Ground state of 6 logarithmic charges on the interval (−2, 3) beside 3 fixed charges

6 classical unit charges move on the interval (−2, 3), with the pair energy −ln|x − x′|. Each also has the energy U(x) = −3 ln|x + 2| − (3/2) ln|x| − 3 ln|x − 3|, from a charge 3 fixed at −2, a charge 3/2 fixed at 0 and a charge 3 fixed at 3. Find the lowest energy E₀, and how many charges lie on each side of 0.

Bounds, including the cost of any other n, are rounded outwards (lower ones down, upper ones up). Gaps come from the printed bounds.

With the order fixed, and the number n of charges left of 0, every term is convex, so the energy lies above its tangent plane and a stationary point is that sector's minimum. Following Stieltjes, let y = Π(x − x_i). The force on x_i from the other mobile charges is y″/(2y′), and must equal U′ = −3/(x + 2) − (3/2)/x − 3/(x − 3). So (x³ − x² − 6x)y″ + (15x² − 9x − 18)y′ vanishes at all 6 zeros of y, and is a multiple of y. The leading power fixes the factor as 120x + λ, with λ still free.

Moving 120xy to the left leaves a tridiagonal eigenvalue problem for λ:
1 ↦ −120x
x ↦ −105x² − 9x − 18
x² ↦ −88x³ − 20x² − 48x
x³ ↦ −69x⁴ − 33x³ − 90x²
x⁴ ↦ −48x⁵ − 48x⁴ − 144x³
x⁵ ↦ −25x⁶ − 65x⁵ − 210x⁴
x⁶ ↦ −84x⁶ − 288x⁵
The leading minors of λ minus this matrix, by the three-term recursion, are
λ
λ² + 9λ − 2160
λ³ + 29λ² − 7020λ − 43200
λ⁴ + 62λ³ − 13983λ² − 346140λ + 15681600
λ⁵ + 110λ⁴ − 20943λ³ − 1305468λ² + 68817600λ + 1181952000
λ⁶ + 175λ⁵ − 23873λ⁴ − 3291723λ³ + 124910820λ² + 9144187200λ − 81243648000
λ⁷ + 259λ⁶ − 16373λ⁵ − 6089055λ⁴ − 804312λ³ + 29036065680λ² + 191381356800λ − 15334520832000

The last has 7 real roots. Each gives a y with a different n, as isolating its zeros in interval arithmetic shows, so every sector is covered. Σx and E use the unrounded zeros.
λ | Σx | zeros | n | E, at least
−218.962 | −5.398 | −1.67, −1.377, −1.053, −0.721, −0.413, −0.164 | 6 | −12.8299
−147.517 | −2.541 | −1.621, −1.286, −0.917, −0.549, −0.229, 2.06 | 5 | −23.0680
−84.454 | −0.018 | −1.561, −1.174, −0.75, −0.338, 1.547, 2.258 | 4 | −29.6739
−29.283 | 2.189 | −1.489, −1.034, −0.53, 1.094, 1.782, 2.365 | 3 | −33.1577
20.783 | 4.191 | −1.394, −0.833, 0.716, 1.342, 1.925, 2.435 | 2 | −33.870523
71.817 | 6.233 | −1.233, 0.45, 0.973, 1.517, 2.034, 2.491 | 1 | −31.8790
128.616 | 8.505 | 0.294, 0.702, 1.175, 1.664, 2.129, 2.541 | 0 | −26.8563
Each sector attains its E, so −33.870523 ≤ E₀ ≤ −33.870522, with n = 2. Any other n costs at least 0.71 more. For n = 2, y ≈ x⁶ − 4.191x⁵ + 1.490x⁴ + 11.27x³ − 9.327x² − 6.038x + 5.229.

Cluster bounds, for comparison. Averaging over all subsets of m charges, E is 30/(m(m − 1)) times the mean energy of a subset in the weaker field tU, with t = (m − 1)/5. The same equation gives a subset's minimum. The last column is the gap per pair, relative to the unit coupling.
m | t | best positions | minimum | factor | lower bound | gap
2 | 1/5 | −1.163, 2.02 | −2.98568 | 15 | −44.786 | 73%
3 | 2/5 | −1.208, 1.035, 2.27 | −7.84291 | 5 | −39.215 | 36%
4 | 3/5 | −1.407, −0.664, 1.31, 2.271 | −14.37320 | 5/2 | −35.933 | 14%
5 | 4/5 | −1.399, −0.765, 0.928, 1.708, 2.374 | −23.33776 | 3/2 | −35.007 | 7.6%